Moment bounds for ions of spin 1 and 3/2 joined by a ligand at 120°

The cluster has seven orbitals and nine electrons, with model parameters in eV:
- ion A: orbitals d₁ and d₂ at ε = −1.4; U = 4, J = 0.8
- ligand L: orbitals x and y at ε = −8; U = 4, J = 0.8
- ion B: orbitals d₁, d₂ and d₃ at ε = −3.8; U = 4, J = 0.8
Each atom has Σ εᵢnᵢ + U Σ nᵢ↑nᵢ↓, plus Kanamori's (U − 5J/2)nᵢnⱼ − 2J Sᵢ·Sⱼ + J(c†ᵢ↑c†ᵢ↓cⱼ↓cⱼ↑ + h.c.) for each pair of its orbitals. The hopping −t Σσ (c†ᵢσ cⱼσ + h.c.) has t = 0.69 for A(d₁)–L(x); t = −0.69 for B(d₁)–L(x); t = 0.4 for A(d₁)–L(y) and B(d₁)–L(y).

E(S) is this finite model's lowest energy with total spin S, measured from −23.8 eV, the rounded minimum without hopping. Do high-degree operators on single atoms or bilinears between atoms give the better lower bound?

Bounds are rounded outwards (lower ones down, upper ones up). Gaps and percentages come from the printed numbers, and those marked ≤ are rounded up.

Writing n(s) for n electrons with spin s, the interacting atoms have these lowest energies at and near their fillings:
- A: 1(1/2) at −1.4; 2(0) at 0.4; 2(1) at −1.2; 3(1/2) at 3.8
- L: 2(0) at −12.8; 2(1) at −14.4; 3(1/2) at −16; 4(0) at −16
- B: 2(0) at −4.4; 2(1) at −6; 3(1/2) at −4.2; 3(3/2) at −6.6; 4(0) at 0; 4(1) at −1.6

Without hopping, a lowest state has 2(1) on A, 4(0) on L and 3(3/2) on B, at −1.2 − 16 − 6.6. With it, numerical eigenvectors give E(1/2) ≤ −0.24925, E(3/2) ≤ −0.24815 and E(5/2) ≤ −0.24631. For certified lower bounds we minimize ⟨H⟩ over symmetric moments that make ⟨X†Y⟩ positive semidefinite for X and Y in one list for the whole cluster, in a state annihilated by Σnᵢ − 9, by the total Sᶻ − S and S⁺, and by operators that lead to an impossible sector. The list always has 1, c, c† and the bilinears within each atom.

One route adds the bilinears between atoms, which gives the D, Q and G conditions. The other makes each interacting atom's density matrix positive, and adds the spin-½ parts of its cubic operators c†cc and quintic ones c†c†ccc, with adjoints, in which just one orbital, a hopping one, appears an odd number of times. For example, with A's orbitals numbered in order, the commutator of c₁↑ with that atom's energy is −1.4c₁↑ + 4n₁↓c₁↑ + 1.6n₂↑c₁↑ + 2.4n₂↓c₁↑ − 0.8S⁻₂c₁↓ + 0.8c†₁↓c₂↓c₂↑. Spin dressing adds Sᶻc↑ + S⁻c↓, with an ion's spin and another atom's hopping electron.

constraints | moments for each S | seconds | E(1/2) ≥ | E(3/2) ≥ | E(5/2) ≥ | gap/|E(1/2)|
atomic density matrices | 211, 211, 211 | 0.8 | −0.358 | −0.3048 | −0.24690 | 44%
those + cubic | 451, 451, 451 | 2.8 | −0.2536 | −0.2522 | −0.24632 | 1.7%
those + cubic + quintic | 1335, 1335, 1335 | 28 | −0.2533 | −0.2518 | −0.24632 | 1.6%
DQG | 359, 359, 359 | 1.0 | −0.24950 | −0.24816 | −0.24632 | 0.10%
DQG + atomic density matrices | 409, 409, 409 | 2.2 | −0.24950 | −0.24816 | −0.24632 | 0.10%
both routes | 1453, 1453, 1453 | 29 | −0.24938 | −0.24816 | −0.24632 | 0.052%
both + spin dressing | 1807, 1807, 1807 | 65 | −0.24928 | −0.24816 | −0.24632 | ≤0.02%

For the doublet, which hopping takes down to −0.249 eV, DQG ends within 0.25 meV, while the atomic route leaves 4.05 meV. The trial states put the quartet 1.1 meV above the doublet, and the table proves at least 1.09 meV. These are some uncertified optimal moments for S = 1/2, each rounded on its own, where a hop is Σσ (c†c + h.c.).

mean of | first row | with cubic | DQG | last row | trial state, symmetrized
electrons in A(d₁) | 1.000 | 1.009 | 1.024 | 1.024 | 1.024
electrons in A(d₂) | 1.010 | 1.018 | 1.000 | 1.000 | 1.000
electrons in L(x) | 1.931 | 1.962 | 1.964 | 1.964 | 1.964
electrons in L(y) | 1.998 | 1.988 | 1.989 | 1.989 | 1.989
electrons in B(d₁) | 1.000 | 1.013 | 1.024 | 1.024 | 1.024
electrons in B(d₂) | 1.031 | 1.005 | 1.000 | 1.000 | 1.000
spin squared on A | 1.986 | 1.965 | 1.970 | 1.970 | 1.970
spin squared on B | 3.640 | 3.709 | 3.708 | 3.708 | 3.708
hop A(d₁)–L(x) | 0.506 | 0.279 | 0.271 | 0.270 | 0.270
hop A(d₁)–L(y) | 0.026 | 0.153 | 0.145 | 0.146 | 0.146
hop L(x)–B(d₁) | −0.505 | −0.277 | −0.271 | −0.270 | −0.270
hop L(y)–B(d₁) | 0.025 | 0.152 | 0.145 | 0.145 | 0.146
spin product of A and B | −2.413 | −2.448 | −2.450 | −2.450 | −2.450

Scaling every hopping changes the comparison as follows, leaving out S = 5/2 (within 1 meV throughout).

S | factor | E(S) ≤ | with cubic | gap | DQG | gap
1/2 | 0.25 | −0.015881 | −0.015899 | ≤0.12% | −0.015883 | ≤0.02%
1/2 | 0.5 | −0.063271 | −0.06355 | 0.44% | −0.063289 | ≤0.03%
1/2 | 2 | −0.9460 | −1.0006 | 5.8% | −0.9492 | 0.34%
1/2 | 4 | −3.2843 | −3.667 | 12% | −3.3089 | 0.75%
3/2 | 0.25 | −0.015876 | −0.015895 | 0.12% | −0.015877 | ≤0.01%
3/2 | 0.5 | −0.063197 | −0.06348 | 0.45% | −0.063199 | ≤0.01%
3/2 | 2 | −0.93258 | −0.9791 | 5.0% | −0.93267 | ≤0.01%
3/2 | 4 | −3.19517 | −3.525 | 10% | −3.19615 | 0.031%